Moment hierarchy for the spin-1/2 Heisenberg model on a partly diamond-decorated triakis triangular lattice, J = (−0.6, 0.3, 1)

Spins 1/2 sit on the infinite triakis triangular lattice with each bond of one kind replaced by a bonded pair of sites, each joined to both its ends. Its 2D cell has nine sites (A, B1 to B6, C1, C2), and B1(−1,1) is B1 shifted by (−1,1) cells. Each cell's 21 bonds form three symmetry classes:
class 1, J₁ = −0.6: A–B1, A–B1(−1,1), A–B2, A–B2(−1,1), A–B3, A–B3(0,−1), A–B4, A–B4(0,−1), A–B5, A–B5(1,0), A–B6, A–B6(1,0) (making a connected net)
class 2, J₂ = 0.3: B1–B2, B3–B4, B5–B6 (making dimers)
class 3, J₃ = 1: A–C1, A–C1(1,0), A–C1(0,1), A–C2, A–C2(−1,0), A–C2(0,−1) (original bonds, making a connected net)
H = Σ J Sᵢ·Sⱼ counts each bond once, with ħ = 1. Bound the ground-state energy per site, e.

Bounds and proved ranges are rounded outwards (lower ends down, upper ends up), and a tiny safety margin can shift even round values. Gaps and percentages come from the printed numbers.

Let c₁, c₂, c₃ be the means of ⟨S·S⟩ over each class. Then e = −0.8 c₁ + 0.1 c₂ + (2/3)c₃. Squares give a first bound. Their four-spin terms cancel by S×S = iS, and an unbonded pair is given its extreme S·S.
Let S be A's spin, and L₁ the sum over B1, B1(−1,1), B2, B2(−1,1), B3, B3(0,−1), B4, B4(0,−1), B5, B5(1,0), B6, B6(1,0) and L₃ the sum over C1, C1(1,0), C1(0,1), C2, C2(−1,0), C2(0,−1). For U = −4S − 0.5 L₃ + iS×L₃ and V = 2 + S·L₃,
  0 ≤ U†·U + V² = 16 + 14S·L₃ + L₃².
On average S·L₃ = 6c₃ and L₃² ≤ 12, so 84c₃ ≥ −28.
Let S be B1's spin, and L₁ the sum over A, A(1,−1) and L₂ the spin of B2. For U = S − 0.5 L₁ + 0.3 L₂ + iS×(L₁ − 0.7 L₂) and V = −0.5 + S·(L₁ − 0.7 L₂),
  0 ≤ U†·U + V² = 1 − 6S·L₁ + 1.79 S·L₂ + L₁² − 1.35 L₁·L₂ + 0.4575 L₂².
On average S·L₁ = 2c₁, S·L₂ = c₂, L₁² ≤ 2, L₁·L₂ = 2c₁ and L₂² = 0.75, so −14.7 c₁ + 1.79 c₂ ≥ −3.343125.
Multiplying by 0.007937 and 0.05442 and adding gives e ≥ −0.40417 + R, with the remainder R = −0.00003 c₁ + 0.00259 c₂ − 0.00005 c₃ (rounded away from zero). Since c₁ ≤ 1/4, c₂ ≥ −3/4 and c₃ ≤ 1/4, R ≥ −0.00197. So e ≥ −0.4062.

Any state bounds e from above. These repeat a unit along the given cell vectors, perhaps with commuting or disjoint gates on top, so that interval arithmetic can evaluate them on the infinite lattice.
optimized unit | repeated by | e ≤
nine unentangled spins | (1,0) (0,1) | −0.3416
nine spins with 21 commuting gates exp(−iθSᶻSᶻ), one a bond, in local axes | (1,0) (0,1) | −0.3641
one 15-site and six 2-site clusters | (1,1) (1,−2) | −0.3564
one 15-site and six 2-site clusters joined by three 4-site gates | (1,0) (1,−3) | −0.3636

The matrix ⟨P†Q⟩ over any list of operators is positive semidefinite in every state. A ground state averaged over symmetries keeps its energy, so entries can be equated under translations and 24 point operations, and many vanish or coincide by spin symmetries and time reversal. Optimizing over the remaining entries, or moments, is a semidefinite program, whose dual certificate is verified in interval arithmetic. Lists are centred on A, B1 and C1, with 1 included, and reach is the sum of an operator's sites' distances from the centre, in bonds. For example, with A, B1, C1 as sites 0 to 2, the matrix's real part, summed over components, includes
P \ Q | S₀ | S₁ | S₂ | iS₀×S₁ | iS₀×S₂
S₀ | 3/4 | c₁ | c₃ | −c₁ | −c₃
S₁ | c₁ | 3/4 | ⟨S₁·S₂⟩ | c₁ | 0
S₂ | c₃ | ⟨S₁·S₂⟩ | 3/4 | 0 | c₃
iS₀×S₁ | −c₁ | c₁ | 0 | 3/8 − (1/2)c₁ | (1/2)⟨S₁·S₂⟩
iS₀×S₂ | −c₃ | 0 | c₃ | (1/2)⟨S₁·S₂⟩ | 3/8 − (1/2)c₃

rung | operators added (how many at each centre) | moments | e ≥ | relative gap to −0.3641 | uncertified c₁, c₂, c₃ | seconds
1 | Sᵢ to reach 1 (19+4+4) | 16 | −1.0251 | 182% | 0.75, 0.75, −0.75 | <0.1
2 | Sᵢ to reach 4 (103+124+145) | 145 | −1.0251 | 182% | 0.75, 0.75, −0.75 | 0.5
3 | Sᵢ·Sⱼ on bonds to reach 4 (48+47+69) | 252 | −0.4528 | 24% | 0.25, 0.25, −0.42 | 0.5
4 | Sᵢ×Sⱼ on bonds to reach 2 (24+5+3) | 268 | −0.3892 | 6.9% | 0.24, 0.25, −0.33 | 0.9
5 | rank-2 SᵢSⱼ on bonds to reach 2 (24+5+3) | 268 | −0.3892 | 6.9% | 0.24, 0.25, −0.33 | 0.8
6 | products of spins two steps apart to reach 2 (459+93+135) | 1353 | −0.3691 | 1.4% | 0.23, 0.22, −0.31 | 6
7 | Sᵢ to reach 5 (217+138+160); Sᵢ·Sⱼ on bonds to reach 6 (156+85+114); Sᵢ×Sⱼ on bonds to reach 5 (132+85+114); rank-2 SᵢSⱼ on bonds to reach 6 (156+85+114) | 4464 | −0.3690 | 1.3% | 0.23, 0.22, −0.31 | 64
Rank 2 is the symmetric traceless part of the tensor product, and pairs two steps apart get all three products. The levels of a six-arm star require 6c₃ ≥ −2, but rungs 1, 2 and 3 have −4.50, −4.50 and −2.52. Rung 4 has −1.98.

Starting from rung 6's −0.3691, each group of operators is either dropped or extended by one shell, and the extensions' gains were used to choose rung 7:
operators | e ≥ if dropped | next reach (how many) | moments | e ≥ if extended
Sᵢ | −0.3710 | 5 (217+138+160) | 1424 | −0.3690
Sᵢ·Sⱼ on bonds | −0.3691 | 5 (132+85+114) | 1969 | −0.3691
Sᵢ×Sⱼ on bonds | −0.3701 | 3 (48+37+54) | 2040 | −0.3691
rank-2 SᵢSⱼ on bonds | −0.3691 | 3 (48+37+54) | 2040 | −0.3691
products of spins two steps apart | −0.3892 | 3 (459+183+135) | 1440 | −0.3691
Dropping products of spins two steps apart costs most, 0.0201 or 402% of that rung's gap. Adding Sᵢ·Sⱼ on bonds gained 0.5723 at first, but none of that is lost by dropping them now.

Rung 7 raises the −0.4062 worked out above to −0.3690, with a separate certificate that isn't printed. So −0.3690 ≤ e ≤ −0.3641, which is 0.0225 to 0.0274 below the unentangled state's −0.3416. Minimizing and maximizing a mean under rung 6 and e ≤ −0.3641 bounds it too.
symmetry-averaged mean | rung 7, uncertified | best trial state | proved range
c₁ | 0.235 | 0.237 | 0.198 to 0.248
c₂ | 0.225 | 0.250 | ≥ 0.051
c₃ | −0.305 | −0.299 | −0.319 to −0.286
S·S on A–A(1,0) (2 steps) | 0.229 | not run | 0.196 to 0.248
S·S on A–B1(−1,0) (3 steps) | 0.234 | not run | ≥ 0.184
S·S on A–C1(1,1) (3 steps) | −0.229 | not run | −0.274 to −0.168
S·S on A–A(1,1) (4 steps) | 0.220 | not run | not run
S·S on A–A(2,0) (4 steps) | 0.220 | not run | not run

At other values of J₁, rung 6 and a state with commuting gates, its repeating unit and angles chosen afresh for each row, give these bounds, beside the rung's uncertified means:
J₁ | e ≥ | e ≤ | relative gap | c₁ | c₂ | c₃ | S·S on A–A(1,0)
−1.2 | −0.5628 | −0.5569 | 1.1% | 0.24 | 0.25 | −0.29 | 0.24
−1 | −0.4977 | −0.4921 | 1.1% | 0.24 | 0.25 | −0.30 | 0.24
−0.8 | −0.4331 | −0.4277 | 1.3% | 0.24 | 0.25 | −0.30 | 0.23
−0.4 | −0.3115 | −0.3015 | 3.3% | 0.19 | 0.02 | −0.32 | 0.22
−0.2 | −0.2921 | −0.2826 | 3.4% | 0.00 | −0.75 | −0.33 | 0.19
0.2 | −0.2921 | −0.2826 | 3.4% | 0.00 | −0.75 | −0.33 | 0.19